Positive operators on three qubits: is AB + BA ≥ 0?

X, Y, Z are Pauli matrices, and a string is a product of them. Show that A and B are nonnegative, and decide whether AB + BA ≥ 0, as it would be for numbers.
  (a) A = 5 − 2X₁Z₂ − X₁X₃ − Z₃; B = 4 − 2Z₁X₂ + 2Z₁X₃
  (b) A = 6 − 2X₁Z₂ − 2X₁X₃ + Z₃; B = 6 + 4Z₁X₂ + 2Z₁X₃
  (c) A = 9 − 3X₁Z₂ + 4X₁X₃ + 3Z₃; B = 3 + Z₁X₂ + 2Z₁X₃
  (d) A = 3 + X₁Z₂ − X₁X₃ − Z₃; B = 5 + 3Z₁X₂ + 2Z₁X₃

Bounds are rounded outwards (lower ones down, upper ones up).

(a) A sum Σ aP of mutually anticommuting strings squares to Σ a², so it is at least −√(Σ a²). Splitting the terms into such groups,
  −X₁X₃ − Z₃ ≥ −√(1 + 1) = −√2
  −2X₁Z₂ ≥ −2
and A ≥ 3 − √2 ≥ 1.58. Likewise
  −2Z₁X₂ + 2Z₁X₃ ≥ −4 (term by term)
and B ≥ 0. If A and B commuted, that would settle it. But AB − BA = 8iY₁Z₂X₃ − 4iY₁X₂X₃ + 4iY₁ − 4iZ₁Y₃.

Anticommuting pairs drop out of the symmetric product: AB + BA = 40 + 8Y₁Y₂ − 16X₁Z₂ − 8X₁X₃ + 4Z₁X₂Z₃ − 8Z₃ − 20Z₁X₂ + 20Z₁X₃. The question is whether M = AB + BA = 40 + 4H is nonnegative, where H = 2Y₁Y₂ − 4X₁Z₂ − 2X₁X₃ + Z₁X₂Z₃ − 2Z₃ − 5Z₁X₂ + 5Z₁X₃.

Take the state (unnormalized, with Z = 1 on ↑):
  3|↑↑↑⟩ − |↑↑↓⟩ + 3|↑↓↑⟩ − 2|↑↓↓⟩ + 3|↓↑↑⟩ + 2|↓↑↓⟩ − 3|↓↓↑⟩ − |↓↓↓⟩ on sites 1, 2 and 3, with ⟨Z₃⟩ = ⟨Y₁Y₂⟩ = 13/23, ⟨X₁Z₂⟩ = ⟨Z₁X₂Z₃⟩ = 14/23, ⟨X₁X₃⟩ = 6/23, ⟨Z₁X₂⟩ = 22/23, ⟨Z₁X₃⟩ = −18/23
This gives ⟨H⟩ = 2·(13/23) − 4·(14/23) − 2·(6/23) + 14/23 − 2·(13/23) − 5·(22/23) + 5·(−18/23) = −254/23 ≤ −11.0434. Then ⟨M⟩ = 40 + 4·(−254/23) = −96/23 ≤ −4.1739, so the inequality is false. M's least eigenvalue (uncertified) is about −4.278.

(b) Grouping the terms,
  −2X₁X₃ + Z₃ ≥ −√(4 + 1) = −√5
  −2X₁Z₂ ≥ −2
and A ≥ 4 − √5 ≥ 1.76. Likewise
  4Z₁X₂ + 2Z₁X₃ ≥ −6 (term by term)
and B ≥ 0. But AB − BA = 8iY₁Z₂X₃ + 16iY₁X₂X₃ + 8iY₁ + 4iZ₁Y₃.

Now AB + BA = 72 − 16Y₁Y₂ − 24X₁Z₂ − 24X₁X₃ + 8Z₁X₂Z₃ + 12Z₃ + 48Z₁X₂ + 24Z₁X₃. The question is whether M = AB + BA = 72 + 4H is nonnegative, where H = −4Y₁Y₂ − 6X₁Z₂ − 6X₁X₃ + 2Z₁X₂Z₃ + 3Z₃ + 12Z₁X₂ + 6Z₁X₃.

Take the state:
  2|↑↑↑⟩ − 5|↑↑↓⟩ − 4|↑↓↑⟩ + 4|↑↓↓⟩ − 4|↓↑↑⟩ − 4|↓↑↓⟩ − 2|↓↓↑⟩ − 5|↓↓↓⟩ on sites 1, 2 and 3, with ⟨Z₃⟩ = ⟨Y₁Y₂⟩ = −21/61, ⟨X₁Z₂⟩ = ⟨X₁X₃⟩ = ⟨Z₁X₂Z₃⟩ = 24/61, ⟨Z₁X₂⟩ = −56/61, ⟨Z₁X₃⟩ = −52/61
This gives ⟨H⟩ = −4·(−21/61) − 6·(24/61) − 6·(24/61) + 2·(24/61) + 3·(−21/61) + 12·(−56/61) + 6·(−52/61) = −1203/61 ≤ −19.7213. Then ⟨M⟩ = 72 + 4·(−1203/61) = −420/61 ≤ −6.8852, so the inequality is false. M's least eigenvalue is about −7.200.

(c) Grouping the terms,
  4X₁X₃ + 3Z₃ ≥ −√(16 + 9) = −5
  −3X₁Z₂ ≥ −3
and A ≥ 1. Likewise
  Z₁X₂ + 2Z₁X₃ ≥ −3 (term by term)
and B ≥ 0. But AB − BA = 12iY₁Z₂X₃ − 8iY₁X₂X₃ − 16iY₁ + 12iZ₁Y₃.

Now AB + BA = 54 − 6Y₁Y₂ − 18X₁Z₂ + 24X₁X₃ + 6Z₁X₂Z₃ + 18Z₃ + 18Z₁X₂ + 36Z₁X₃. The question is whether M = AB + BA = 54 + 6H is nonnegative, where H = −Y₁Y₂ − 3X₁Z₂ + 4X₁X₃ + Z₁X₂Z₃ + 3Z₃ + 3Z₁X₂ + 6Z₁X₃.

Take the state:
  4|↑↑↑⟩ − 5|↑↑↓⟩ − |↑↓↑⟩ + 5|↑↓↓⟩ − |↓↑↑⟩ − 5|↓↑↓⟩ − 4|↓↓↑⟩ − 5|↓↓↓⟩ on sites 1, 2 and 3, with ⟨Z₃⟩ = ⟨Y₁Y₂⟩ = −33/67, ⟨X₁Z₂⟩ = ⟨Z₁X₂Z₃⟩ = 42/67, ⟨X₁X₃⟩ = −30/67, ⟨Z₁X₂⟩ = −58/67, ⟨Z₁X₃⟩ = −50/67
This gives ⟨H⟩ = 33/67 − 3·(42/67) + 4·(−30/67) + 42/67 + 3·(−33/67) + 3·(−58/67) + 6·(−50/67) = −744/67 ≤ −11.1044. Then ⟨M⟩ = 54 + 6·(−744/67) = −846/67 ≤ −12.6268, so the inequality is false. M's least eigenvalue is about −12.680.

(d) Grouping the terms,
  −X₁X₃ − Z₃ ≥ −√(1 + 1) = −√2
  X₁Z₂ ≥ −1
and A ≥ 2 − √2 ≥ 0.58. Likewise
  3Z₁X₂ + 2Z₁X₃ ≥ −5 (term by term)
and B ≥ 0. But AB − BA = −4iY₁Z₂X₃ + 6iY₁X₂X₃ + 4iY₁ − 4iZ₁Y₃.

Now AB + BA = 30 + 6Y₁Y₂ + 10X₁Z₂ − 10X₁X₃ − 6Z₁X₂Z₃ − 10Z₃ + 18Z₁X₂ + 12Z₁X₃. The question is whether M = AB + BA = 30 + 2H is nonnegative, where H = 3Y₁Y₂ + 5X₁Z₂ − 5X₁X₃ − 3Z₁X₂Z₃ − 5Z₃ + 9Z₁X₂ + 6Z₁X₃.

Take the state:
  5|↑↑↑⟩ − 4|↑↑↓⟩ − 6|↑↓↑⟩ + 2|↑↓↓⟩ − 6|↓↑↑⟩ − 2|↓↑↓⟩ − 5|↓↓↑⟩ − 4|↓↓↓⟩ on sites 1, 2 and 3, with ⟨Z₃⟩ = ⟨Y₁Y₂⟩ = 41/81, ⟨X₁Z₂⟩ = ⟨Z₁X₂Z₃⟩ = −44/81, ⟨X₁X₃⟩ = 28/81, ⟨Z₁X₂⟩ = −76/81, ⟨Z₁X₃⟩ = −64/81
This gives ⟨H⟩ = 3·(41/81) + 5·(−44/81) − 5·(28/81) − 3·(−44/81) − 5·(41/81) + 9·(−76/81) + 6·(−64/81) = −1378/81 ≤ −17.0123. Then ⟨M⟩ = 30 + 2·(−1378/81) = −326/81 ≤ −4.0246, so the inequality is false. M's least eigenvalue is about −4.064.